The order of the low levels of LiH₄⁵⁺ (centred tetrahedron, R = 2.5 bohr)

Two electrons move in the continuum around fixed nuclei: Li, H(2), H(3) and H(4) form a regular tetrahedron, at a distance R from H(1) at its centre, where R = 2.5. In atomic units Ĥ = h₁ + h₂ + 1/r₁₂, with h = −∇²/2 − 1/r_H(1) − 3/r_Li − 1/r_H(2) − 1/r_H(3) − 1/r_H(4). Energies omit the nuclear repulsion, 3·1/2.5 + 3/2.5 + 3·1/4.0825 + 3·3/4.0825 ≈ 5.339. The point group is C3v, with H(1) at (0, 0, 0.71), Li at (0, 0, −1.79) and H(2) at (2.36, 0, 1.55) and the others placed by symmetry. Levels are numbered 1¹A₁, 2¹A₁, … in each sector. How much of their order can be proved?

Bounds are rounded outwards (lower ones down, upper ones up). Gaps come from the printed numbers.

The states of h below −1.1 are counted by the eigenvalues above 1 of its Birman–Schwinger kernel. Expanding that in 1925 Sturmians, with a bound on the rest, shows that eigenvalue number 26 is at most 0.993, so there are only 25: 10×a₁ + 7×e + a₂. Gaussian orbitals |i⟩ approximate those, and 5×a₁ + 3×e more allow for correlation. Bounds on their residuals prove h ≥ Σ eᵢ|i⟩⟨i| − 1.1(1 − P), where P projects on all 36. These are the main ones used below, with their radius about the centre of charge, their mean inverse distance from each kind of centre (which shows where they sit) and their e:

orbital | √⟨r²⟩ | ⟨1/r_H(1)⟩ | ⟨1/r_Li⟩ | ⟨1/r_H(2)⟩ | e
1a₁ | 1.86 | 0.40 | 3.00 | 0.25 | −5.650
2a₁ | 1.45 | 1.07 | 0.51 | 0.38 | −2.906
1e | 2.25 | 0.46 | 0.60 | 0.33 | −2.310
3a₁ | 2.19 | 0.59 | 0.59 | 0.40 | −2.230
2e | 2.7 | 0.42 | 0.46 | 0.46 | −2.078
4a₁ | 2.9 | 0.37 | 0.72 | 0.24 | −2.051
5a₁ | 2.8 | 0.66 | 0.43 | 0.42 | −1.913
3e | 2.8 | 0.43 | 0.36 | 0.36 | −1.661

Without repulsion a configuration has its bare energy, the sum of its e. A state with an electron outside P is only known to lie above −5.650 − 1.1 = −6.750, a ceiling on every bound from these orbitals. Bazley's projection restores part of the repulsion: by Cauchy–Schwarz, 1/r₁₂ is at least the operator that is (Q r₁₂ Q)⁻¹ on a set Q of configurations and 0 elsewhere, so that replacement lowers every level. Here Q holds all 1296 products, and the true Ĥ in the same space gives upper bounds (49 s). Each gap is relative to the level's distance below the one-electron ion at −5.638.

level | leading configuration (uncertified) | its bare energy | lower | upper | gap
1¹A₁ | (1a₁)² 96% | −5.650 − 5.650 = −11.300 | −9.732 | −9.546 | 4.8%
1³A₁ | 1a₁ 2a₁ 95% | −5.650 − 2.906 = −8.556 | −8.122 | −8.104 | 0.73%
2¹A₁ | 1a₁ 2a₁ 92% | −5.650 − 2.906 = −8.556 | −8.106 | −8.082 | 0.98%
1³E | 1a₁ 1e 63% | −5.650 − 2.310 = −7.960 | −7.560 | −7.541 | 1.0%
1¹E | 1a₁ 1e 59% | −5.650 − 2.310 = −7.960 | −7.557 | −7.537 | 1.1%
2³A₁ | 1a₁ 3a₁ 75% | −5.650 − 2.230 = −7.880 | −7.450 | −7.426 | 1.3%
3¹A₁ | 1a₁ 3a₁ 58% | −5.650 − 2.230 = −7.880 | −7.424 | −7.391 | 1.9%
3³A₁ | 1a₁ 4a₁ 49% | −5.650 − 2.051 = −7.701 | −7.260 | −7.236 | 1.5%
2³E | 1a₁ 2e 55% | −5.650 − 2.078 = −7.728 | −7.240 | −7.211 | 1.8%
4¹A₁ | 1a₁ 5a₁ 32% | −5.650 − 1.913 = −7.563 | −7.233 | −7.195 | 2.4%
2¹E | 1a₁ 2e 47% | −5.650 − 2.078 = −7.728 | −7.211 | −7.171 | 2.6%
4³A₁ | 1a₁ 4a₁ 45% | −5.650 − 2.051 = −7.701 | −7.061 | −7.031 | 2.2%
5¹A₁ | 1a₁ 4a₁ 50% | −5.650 − 2.051 = −7.701 | −7.014 | −6.964 | 3.8%
3³E | 1a₁ 3e 85% | −5.650 − 1.661 = −7.311 | −6.991 | −6.961 | 2.3%
3¹E | 1a₁ 3e 79% | −5.650 − 1.661 = −7.311 | −6.986 | −6.953 | 2.5%

The same calculation puts every other level at −6.868 or above, so exactly 5·1 + 3·2 + 4·3 + 3·6 = 41 states lie lower, counting each level's spin and spatial degeneracy. The proved order is 1¹A₁ < {1³A₁, 2¹A₁} < {1³E, 1¹E} < 2³A₁ < 3¹A₁ < {3³A₁, 2³E, 4¹A₁, 2¹E} < 4³A₁ < {5¹A₁, 3³E, 3¹E}, with chains of overlapping enclosures in braces. Within braces, 3³A₁ lies below 4¹A₁ and 2¹E.

Separate Temple–Lehmann bounds with correlated Gaussians narrow 1¹A₁ to [−9.5601426, −9.5601219], 1³A₁ to [−8.105037, −8.104474] and 1³E to [−7.54378, −7.54148].

Where one configuration makes up at least half of both a triplet and a singlet of the same symmetry, the best of these enclosures test Hund's rule. The means are those of the pure configuration in each spin:

configuration | levels | ⟨r₁₂⟩ | ⟨1/r₁₂⟩ | singlet − triplet | lower level
1a₁ 2a₁ | 1³A₁, 2¹A₁ | 2.44, 2.42 | 0.473, 0.515 | [−0.001526, 0.023037] | undecided
1a₁ 1e | 1³E, 1¹E | 2.30, 2.24 | 0.557, 0.621 | [−0.01552, 0.00678] | undecided
1a₁ 3a₁ | 2³A₁, 3¹A₁ | 2.78, 2.73 | 0.502, 0.592 | [0.002, 0.059] | triplet
1a₁ 3e | 3³E, 3¹E | 3.35, 3.34 | 0.350, 0.359 | [−0.025, 0.038] | undecided